Building the Kantorovich potential of five electrons on 12 sites of a square lattice

A finite lattice model has five electrons, at most one per site. The sites are A (0,0), B (1,0), C (2,0), D (3,0), E (0,1), F (1,1), G (2,1), H (3,1), J (1,2), K (2,2), L (3,2), M (2,3):

  A B C D
  E F G H
    J K L
      M

The softened Coulomb pair energy 200/√(r² + 1) is rounded to w = 141, 115, 89, 82, 67, 63, 60, 53 at squared distances r² = 1, 2, 4, 5, 8, 9, 10, 13. The mean occupations are ρ = A 0.3, B 0.4, C 0.3, D 0.7, E 0.3, F 0.6, G 0.5, H 0.6, J 0.3, K 0.2, L 0.2, M 0.6. A plan is a mixture of configurations (lists of occupied sites) with these means, and V is the least mean repulsion of any plan. No quantum state with these occupations has less.

The pair energies are
    B   C   D   E   F   G   H   J   K   L   M
A 141  89  63 141 115  82  60  82  67  53  53
B     141  89 115 141 115  82  89  82  67  60
C         141  82 115 141 115  82  89  82  63
D              60  82 115 141  67  82  89  60
E                 141  89  63 115  82  60  67
F                     141  89 141 115  82  82
G                         141 115 141 115  89
H                              82 115 141  82
J                                 141  89 115
K                                     141 141
L                                         115

Given any potential u on the sites, call a configuration's repulsion minus its sum of u its net energy. If c is the lowest of the 792 net energies, averaging gives V ≥ c + Σ u_i ρ_i. Start from the Fermi–Amaldi potential, 4/5 of Σ_{j≠i} w_ij ρ_j, rounded: u = A 317, B 372, C 409, D 317, E 340, F 384, G 423, H 361, J 378, K 420, L 370, M 280. The lowest is ACJKL, with c = 915 − 317 − 409 − 378 − 420 − 370 = −979, so V ≥ −979 + 1788.4 = 809.4.

If every lowest configuration has at most k electrons in a set S, but ρ(S) > k, raising u on S by δ gains δ(ρ(S) − k), until a fuller configuration ties. Each step scans many sets for an S with a large gain. It lists the configurations that are lowest, then one that ties with them soonest and its present net energy.
1. S = DFM has ρ = 1.9 but gets none from ACJKL. ACDJL has 1 there, at 837 − 317 − 409 − 317 − 378 − 370 = −954, so δ = 25. Now u = (317, 372, 409, 342, 340, 409, 423, 361, 378, 420, 370, 305), c = −979, V ≥ 856.9.
2. S = BCDFGH has ρ = 3.1 but gets at most 2 from ACDJL, ACJKL. ACFHK has 3 there, at 969 − 317 − 409 − 409 − 361 − 420 = −947, so δ = 32. Now u = (317, 404, 441, 374, 340, 441, 455, 393, 378, 420, 370, 305), c = −1043, V ≥ 892.1.
3. S = DFGHJKM has ρ = 3.5 but gets at most 3 from ACDJL, ACFHK. ADFHK has 4 there, at 929 − 317 − 374 − 441 − 393 − 420 = −1016, so δ = 27. Now u = (317, 404, 441, 401, 340, 468, 482, 420, 405, 447, 370, 332), c = −1124, V ≥ 905.6.
4. S = EGHJLM has ρ = 2.5 but gets 1 from ACFHK, ADFHK. ADFGM has 2 there, at 882 − 317 − 401 − 468 − 482 − 332 = −1118, so δ = 6. Now u = (317, 404, 441, 401, 346, 468, 488, 426, 411, 447, 376, 338), c = −1130, V ≥ 914.6.
5. S = EGH has ρ = 1.4 but gets 1 from ACFHK, ADFGM, ADFHK, BDGJL. CEFHK has 2 there, at 1006 − 441 − 346 − 468 − 426 − 447 = −1122, so δ = 8. Now u = (317, 404, 441, 401, 354, 468, 496, 434, 411, 447, 376, 338), c = −1138, V ≥ 917.8.
6. S = GH has ρ = 1.1 but gets 1 from ACFHK, ADFGM, ADFHK, BDGJL, CEFHK. CEGHM has 2 there, at 932 − 441 − 354 − 496 − 434 − 338 = −1131, so δ = 7. Now u = (317, 404, 441, 401, 354, 468, 503, 441, 411, 447, 376, 338), c = −1145, V ≥ 918.5.
7. S = FHJLM has ρ = 2.3 but gets 2 from ACFHK, ADFGM, ADFHK, BDGJL, CEFHK, CEGHM. BDFHM has 3 there, at 908 − 404 − 401 − 468 − 441 − 338 = −1144, so δ = 1. Now u = (317, 404, 441, 401, 354, 469, 503, 442, 412, 447, 377, 339), c = −1147, V ≥ 918.8.
8. S = JKM has ρ = 1.1 but gets 1 from ACFHK, ADFGM, ADFHK, BDFHM, BDGJL, CEFHK, CEGHM. BDGJM has 2 there, at 914 − 404 − 401 − 503 − 412 − 339 = −1145, so δ = 2. Now u = (317, 404, 441, 401, 354, 469, 503, 442, 414, 449, 377, 341), c = −1149, V ≥ 919.

No set is short now, yet the lowest configurations still can't be mixed into ρ. Maximizing over all potentials at once, a linear program, gives u = (314, 395, 448, 416, 354, 463, 496, 441, 414, 450, 384, 348), c = −1155 and V ≥ 919.2. Its lowest configurations do yield a plan, which attains that bound:
probability | configuration | repulsion | sum of u
0.2 | ADFHK | 63 + 115 + 60 + 67 + 82 + 141 + 82 + 89 + 115 + 115 = 929 | 2084
0.2 | BDGJL | 89 + 115 + 89 + 67 + 115 + 67 + 89 + 115 + 115 + 89 = 950 | 2105
0.2 | CEFHM | 82 + 115 + 115 + 63 + 141 + 63 + 67 + 89 + 82 + 82 = 899 | 2054
0.1 | ADFGM | 63 + 115 + 82 + 53 + 82 + 115 + 60 + 141 + 82 + 89 = 882 | 2037
0.1 | BDFHM | 89 + 141 + 82 + 60 + 82 + 141 + 60 + 89 + 82 + 82 = 908 | 2063
0.1 | BDGJM | 89 + 115 + 89 + 60 + 115 + 67 + 60 + 115 + 89 + 115 = 914 | 2069
0.1 | CEGHM | 82 + 141 + 115 + 63 + 89 + 63 + 67 + 141 + 89 + 82 = 932 | 2087
Hence V = 0.2·929 + 0.2·950 + 0.2·899 + 0.1·882 + 0.1·908 + 0.1·914 + 0.1·932 = 919.2, which is 198.56 below the mean field, Σ_{i<j} w_ij ρ_i ρ_j = 1117.76. Relative to that 198.56, the gap was 55% initially, 14% after step 2, 2.3% after step 4, 0.35% after step 6 and 0.10% after step 8.

A state with this density exceeds V by its mean net energy above c. The next configurations are ADGJL (1 above), DEFHK (1 above), ACFHM (4 above), DEFGM (4 above), BDEGM (5 above) and CEFHK (5 above), which ties with one other. So any state with this density, quantum or classical, whose repulsion is at most 919.3 has at least 90% of its probability on the twelve lowest ones.